Spin conditions in density-matrix bounds: performic acid (HOOCHO) with O1–O2 at 2 Å, (8e, 7o)

The model geometry is planar Cs, with these bond lengths in Å: O1–O2 1.40; C–O2 1.32; C–O3 1.20; O1–H1 0.99; C–H2 1.10. Angles: O1–O2–C 113°, O3–C–O2 125°, H2–C–O2 108°, H1–O1–O2 103°. Dihedrals: O1–O2–C–O3 0°, H1–O1–O2–C 0°. From there O1–O2 is set to 2 Å, the pieces moving rigidly. H is the Coulomb Hamiltonian of 8 electrons in the 7 natural orbitals of a CASSCF/cc-pVDZ solution, averaged equally over ³A″ and ¹A′, with 12 inner orbitals (11 a′, 1 a″) kept full. This finite model is defined by its integrals in double precision, and its lower bounds say nothing about the continuum.

Orbitals (Cs labels; main atomic weights):
1 (a′): σ(C–H2); H2 1s 42%, C 2p 36%
2 (a″): π(C–O3); O3 2p 69%, C 2p 27%
3 (a′): σ(O1–O2); O1 2p 72%, O2 2p 27%
4 (a″): O1 2pπ
5 (a′): σ*(O1–O2); O2 2p 68%, O1 2p 28%
6 (a″): π*(C–O); C 2p 59%, O3 2p 30%
7 (a′): σ*(C–H2); H2 1s 52%, C 2s 21%

The determinant Φ with occupations |2221100⟩ and unpaired spins up lies at −263.4748 hartree. E is H's lowest triplet eigenvalue, in millihartree (mEh) from there, and −E will be called the correlation energy. How much does each way of imposing the spin tighten the lower bound, and can the bounds order the triplet and the singlet of this H?

Energy bounds are rounded outwards (lower ones down, upper ones up). The gaps and percentages that follow come from the printed numbers.

⟨H⟩ is linear in the one- and two-electron density matrices (the moments), so its minimum under conditions that every state obeys is a lower bound, here certified in interval arithmetic. The minimizing moments are called the optimum. With annihilators a, occupations n = a†a and their total N, ⟨B†B⟩ ≥ 0 for any linear combination B of monomials aa (D), a†a† (Q) or a†a (G). For aaa (T1) or a†aa (T2), the three-electron terms cancel in ⟨B†B + BB†⟩ ≥ 0. T2′ is ⟨B†B + CC†⟩ ≥ 0, where C is of type a†aa and B adds single annihilators to it.

Full CI (300 ³A″ functions) gives a state Ψ with the leading weights |2221100⟩ 0.877, |2211200⟩ 0.086, |2021120⟩ 0.025, |0221102⟩ 0.0070, |2011220⟩ 0.0028, |1121111⟩ 0.00078 and occupations 1.982, 1.943, 1.910, 1.000, 1.089, 0.058, 0.018. Ψ proves E ≤ −81.998 and is numerically exact, so a lower bound's gap to that is its own slack. The lowest singlet (¹A′, led by |2222000⟩ 0.623, |2212100⟩ 0.207) is at most −117.743, the lowest quintet (⁵A″, led by |2121110⟩ 0.886, |2111210⟩ 0.102) is at most 232.4 and the lowest septet (⁷A″, led by |1121111⟩ 0.895, |1111211⟩ 0.101) is at most 947.5.

With only ⟨X(N − 8)⟩ = 0, for X = 1 or a†a, every spin is admitted, so the singlet caps the bound at −117.743. ⟨X(S_z − 1)⟩ = 0 admits every S ≥ 1. ⟨S²⟩ = 2 on spin-averaged moments admits mixtures, such as 2/3 singlet and 1/3 quintet (2/3×0 + 1/3×6 = 2). Those trial states give 2/3×(−117.743) + 1/3×232.4 ≈ −1.0, which is above E, so this mixture does no harm. One can also fix ⟨S²⟩ together with any S_z of the triplet. In the top component, S_z = 1, which is Ψ's and has 5 ↑ and 3 ↓ electrons, ⟨S₋S₊⟩ = 2 − 1×2 = 0, so ⟨XS₊⟩ = 0 as well.

Lower bounds on E, with gaps over the correlation energy (– was not run):
imposed | moments | DQG | DQG+T1 | DQG+T1+T2′ | seconds | ⟨S²⟩ at DQG
no spin | 353 | −121.1 (48%) | −118.6 (45%) | −117.8 (44%) | 0.1/0.3/2.0 | 0.03
S², averaged | 353 | −88.61 (8.1%) | −82.668 (0.82%) | −82.080 (0.10%) | 0.1/0.3/2.3 | 2.00
S_z = 1 alone | 903 | −84.06 (2.5%) | −82.150 (0.19%) | – | 0.8/1.6 | 2.00
S², S_z = 0 | 903 | −88.36 (7.8%) | −82.599 (0.73%) | – | 0.6/1.4 | 2.00
S², S_z = 1, S₊ | 903 | −84.02 (2.5%) | −82.146 (0.18%) | −82.006 (0.0098%) | 0.8/1.8/11 | 2.00

The top component closes 69% of the averaged DQG gap. In a true triplet, the projection theorem gives that component's n↑, n↓ = n/2 ± 1/2 ⟨s·S⟩ for an orbital with occupation n and spin s. At the DQG optima (uncertified):
orbital | n↑, n↓ in Ψ | top component | averaged n | averaged ⟨s·S⟩ | implied n↑, n↓
1 | 0.991, 0.991 | 0.991, 0.990 | 1.978 | 0.010 | 0.994, 0.984
2 | 0.971, 0.971 | 0.970, 0.970 | 1.930 | 0.032 | 0.981, 0.949
3 | 1.000, 0.911 | 1.000, 0.910 | 1.876 | 0.072 | 0.974, 0.902
4 | 1.000, 0.000 | 1.000, 0.002 | 1.087 | 0.953 | 1.020, 0.067
5 | 1.000, 0.090 | 0.999, 0.089 | 1.036 | 0.891 | 0.964, 0.073
6 | 0.029, 0.029 | 0.030, 0.030 | 0.072 | 0.033 | 0.053, 0.020
7 | 0.009, 0.009 | 0.010, 0.009 | 0.021 | 0.009 | 0.015, 0.006
No triplet has n₄↑ = 1.020.

Even in the top component, the DQG optimum violates T1, for example on orbitals 1 [σ(C–H2)], 6 [π*(C–O)] and 7 [σ*(C–H2)]. For B = a₇↓a₆↓a₁↓ (braces are anticommutators), {B†, B} = n₁↓n₆↓n₇↓ + (1−n₁↓)(1−n₆↓)(1−n₇↓) = 1 − n₁↓ − n₆↓ − n₇↓ + n₁↓n₆↓ + n₁↓n₇↓ + n₆↓n₇↓ has the mean 0.0003 in Ψ, but −0.0014 in that optimum. Alone, this inequality gives E ≥ −83.963, closing 2.8% of the gap.

There too, the DQG optimum violates T2, for example on orbitals 1 [σ(C–H2)], 2 [π(C–O3)] and 7 [σ*(C–H2)]. For B = a†₂↓a₇↓a₁↓, {B†, B} = n₁↓(1−n₂↓)n₇↓ + (1−n₁↓)n₂↓(1−n₇↓) = n₂↓ − n₁↓n₂↓ + n₁↓n₇↓ − n₂↓n₇↓ has the mean 0.0008 in Ψ, but −0.0014 in that optimum. Alone, this inequality gives E ≥ −83.965, closing 2.7% of the gap.

With averaged moments, the DQG optimum violates T1, for example on orbitals 2 [π(C–O3)], 4 [O1 2pπ] and 6 [π*(C–O)]. For B = a₆↑a₄↓a₂↑, {B†, B} = n₂↑n₄↓n₆↑ + (1−n₂↑)(1−n₄↓)(1−n₆↑) = 1 − n₂↑ − n₄↓ − n₆↑ + n₂↑n₄↓ + n₂↑n₆↑ + n₄↓n₆↑ has the rounded mean 0.000 in the averaged Ψ, but −0.011 in that optimum.

The singlet is bounded with averaged moments and ⟨S²⟩ = 0. With the top component's bounds and the two trial energies, that encloses its height above the triplet.
conditions | singlet ≥ | at least | at most
DQG | −120.67 | −120.67 − (−81.998) = −38.672 | −117.743 − (−84.02) = −33.723
DQG+T1 | −118.424 | −118.424 − (−81.998) = −36.426 | −117.743 − (−82.146) = −35.597
DQG+T1+T2′ | −117.783 | −117.783 − (−81.998) = −35.785 | −117.743 − (−82.006) = −35.737
DQG proves that the singlet is the lower of the two in these orbitals, and the last rung pins the splitting to a width of 0.048, or 0.13% of the trial energies' difference.